A wire network of eight cells at flux 1/12 per square

· · 1 2 ·
3 4 5 5 6
7 7 7 7 7
8 · · · ·

Equal digits mark the unit squares of one cell, and thin wires follow the cells' outlines. With f = 1/12 flux quanta per square, bound the lowest eigenvalue λ of (−i d/ds − a)², where a is the vector potential along a wire and junctions are Kirchhoff. In a superconductor, λ sets the Little–Parks shift of Tc.

Bounds are rounded outwards (lower ones down, upper ones up). Percentages come from the printed bounds.

From the picture's lower left corner, the junctions are at A(3, 4), B(1, 3), C(2, 3), D(3, 3), E(4, 3), F(0, 2), G(1, 2), H(2, 2), I(4, 2), J(5, 2), K(0, 1), L(1, 1). A ring of length P whose flux is δ from an integer costs at least (2πδ/P)². Share out each wire's kinetic energy among rings:

cells enclosed | wires | P | flux | level | share | share×level ≥
1 | AC AD CD | 4 | 1/12 | π²/576 | 1/4 | 0.0042
2 | AD AE DE | 4 | 1/12 | π²/576 | 1/4 | 0.0042
3 | BF BG FG | 4 | 1/12 | π²/576 | 1/6 | 0.0028
6 | EI EJ IJ | 4 | 1/12 | π²/576 | 5/12 | 0.0071
8 | KL KL′ | 4 | 1/12 | π²/576 | 3/4 | 0.0128
1, 2 | AC AE CD DE | 6 | 1/6 | π²/324 | 5/12 | 0.0126
1, 5 | AC AD CH DE EI HI | 8 | 1/4 | π²/256 | 1/6 | 0.0064
3, 4 | BC BF CH FG GH | 6 | 1/6 | π²/324 | 1/3 | 0.0101
3, 7 | BF BG FK GH HI IJ JL KL | 14 | 1/2 | π²/196 | 1/6 | 0.0083
6, 7 | EI EJ FG FK GH HI JL KL | 14 | 1/2 | π²/196 | 1/12 | 0.0041
7, 8 | FG FK GH HI IJ JL KL′ | 14 | 1/2 | π²/196 | 1/6 | 0.0083
2, 4, 5 | AD AE BC BG CD EI GH HI | 10 | 1/3 | π²/225 | 1/12 | 0.0036
4, 7, 8 | BC BG CH FG FK HI IJ JL KL′ | 16 | 7/12 | 25π²/9216 | 1/12 | 0.0022
1, 2, 5, 6 | AC AE CH EJ HI IJ | 10 | 5/12 | π²/144 | 1/12 | 0.0057
2, 3, 4, 5 | AD AE BC BF CD EI FG GH HI | 12 | 5/12 | 25π²/5184 | 1/12 | 0.0039
1, 2, 4, 5, 6 | AC AE BC BG EJ GH HI IJ | 12 | 1/2 | π²/144 | 1/12 | 0.0057

No wire's shares may exceed 1 in all, and each wire collects share×level from every ring through it. The phase θ is for later.

wire | cells beside it | ℓ | θ = 2πf∫x dy | share used | cost per probability
AC | 1 | 2 | −π/3 | 1 | 0.0042 + 0.0126 + 0.0064 + 0.0057 + 0.0057 = 0.0346
AD | 1, 2 | 1 | −π/2 | 5/6 | 0.0042 + 0.0042 + 0.0064 + 0.0036 + 0.0039 = 0.0223
AE | 2 | 2 | −2π/3 | 1 | 0.0042 + 0.0126 + 0.0036 + 0.0057 + 0.0039 + 0.0057 = 0.0357
BC | 4 | 1 | 0 | 2/3 | 0.0101 + 0.0036 + 0.0022 + 0.0039 + 0.0057 = 0.0255
BF | 3 | 2 | 0 | 3/4 | 0.0028 + 0.0101 + 0.0083 + 0.0039 = 0.0251
BG | 3, 4 | 1 | −π/6 | 7/12 | 0.0028 + 0.0083 + 0.0036 + 0.0022 + 0.0057 = 0.0226
CD | 1, 5 | 1 | 0 | 5/6 | 0.0042 + 0.0126 + 0.0036 + 0.0039 = 0.0243
CH | 4, 5 | 1 | −π/3 | 2/3 | 0.0064 + 0.0101 + 0.0022 + 0.0057 = 0.0244
DE | 2, 5 | 1 | 0 | 5/6 | 0.0042 + 0.0126 + 0.0064 = 0.0232
EI | 5, 6 | 1 | −2π/3 | 5/6 | 0.0071 + 0.0064 + 0.0041 + 0.0036 + 0.0039 = 0.0251
EJ | 6 | 2 | −5π/6 | 2/3 | 0.0071 + 0.0041 + 0.0057 + 0.0057 = 0.0226
FG | 3, 7 | 1 | 0 | 11/12 | 0.0028 + 0.0101 + 0.0041 + 0.0083 + 0.0022 + 0.0039 = 0.0314
FK | 7 | 1 | 0 | 1/2 | 0.0083 + 0.0041 + 0.0083 + 0.0022 = 0.0229
GH | 4, 7 | 1 | 0 | 1 | 0.0101 + 0.0083 + 0.0041 + 0.0083 + 0.0036 + 0.0039 + 0.0057 = 0.0440
HI | 5, 7 | 2 | 0 | 1 | 0.0064 + 0.0083 + 0.0041 + 0.0083 + 0.0036 + 0.0022 + 0.0057 + 0.0039 + 0.0057 = 0.0482
IJ | 6, 7 | 1 | 0 | 1 | 0.0071 + 0.0083 + 0.0083 + 0.0022 + 0.0057 + 0.0057 = 0.0373
JL | 7 | 5 | −5π/6 | 1/2 | 0.0083 + 0.0041 + 0.0083 + 0.0022 = 0.0229
KL | 7, 8 | 1 | 0 | 1 | 0.0128 + 0.0083 + 0.0041 = 0.0252
KL′ | 8 | 3 | π/6 | 1 | 0.0128 + 0.0083 + 0.0022 = 0.0233

The cheapest wire bounds the whole, so λ ≥ 0.0223, set by AD. From above, London's trial state has constant modulus. If its phase winds (0, 0, 0, 0, 0, 0, 1, 0) times around the cells, its loop currents 2πj obey Kirchhoff's equations, with lengths as resistances and winding − flux as the source:

4j₁ − j₂ − j₅ = −1/12
−j₁ + 4j₂ − j₅ = −1/12
4j₃ − j₄ − j₇ = −1/12
−j₃ + 4j₄ − j₅ − j₇ = −1/12
−j₁ − j₂ − j₄ + 6j₅ − j₆ − 2j₇ = −1/6
−j₅ + 4j₆ − j₇ = −1/12
−j₃ − j₄ − 2j₅ − j₆ + 12j₇ − j₈ = 1 − 5/12
−j₇ + 4j₈ = −1/12

Thus j ≈ (−0.0400707, −0.0400707, −0.0182105, −0.0255862, −0.0368788, −0.0210336, 0.0360776, −0.0118139), and Σj×(right side) ≈ 0.040257. Times 4π², over the total length 30, this gives λ ≤ 0.05298. The windings (0, 0, 0, 0, 0, 0, 0, 0) give the next-lowest value, 0.09731.

Solving on each wire gives an exact count. The levels below k² number Σ⌊kℓ/π⌋ plus the negative pivots of the Hermitian matrix with diagonal Σ cot kℓ and off-diagonals −Σexp(iθ)/sin kℓ.

Here every kℓ is below π, so only the pivots count.

k | pivots, A to L | count
0.2199 | 8.72, 11.1, 13.0, 8.53, 8.49, 10.5, 8.08, 4.75, 7.10, 1.71, 5.99, 0.00067 | 0
0.22 | 8.72, 11.1, 13.0, 8.52, 8.48, 10.5, 8.08, 4.75, 7.10, 1.71, 5.99, −0.0031 | 1

The count gives 0.048356 ≤ λ ≤ 0.048400. The rings reach 46% of that upper bound, and London's exceeds it by 9.5%.

The three methods at this and other fields:

flux f | rings' bound, best shares | λ | London's bound | windings
1/16 | 0.0235 | 0.0468 to 0.0469 | 0.0548 | (0, 0, 0, 0, 0, 0, 0, 0)
1/12 | 0.0242 | 0.048356 to 0.048400 | 0.0530 | (0, 0, 0, 0, 0, 0, 1, 0)
1/8 | 0.0345 | 0.0639 to 0.0640 | 0.0829 | (0, 0, 0, 0, 0, 0, 1, 0)
3/16 | 0.0452 | 0.0881 to 0.0882 | 0.127 | (0, 0, 0, 0, 1, 0, 1, 0)
1/4 | 0.0503 | 0.128 to 0.129 | 0.188 | (0, 0, 0, 0, 1, 0, 1, 0)
3/8 | 0.0368 | 0.165 to 0.166 | 0.363 | (0, 0, 0, 1, 1, 0, 2, 0)
1/2 | 0.0655 | 0.187 to 0.188 | 0.436 | (0, 1, 0, 1, 1, 0, 3, 0)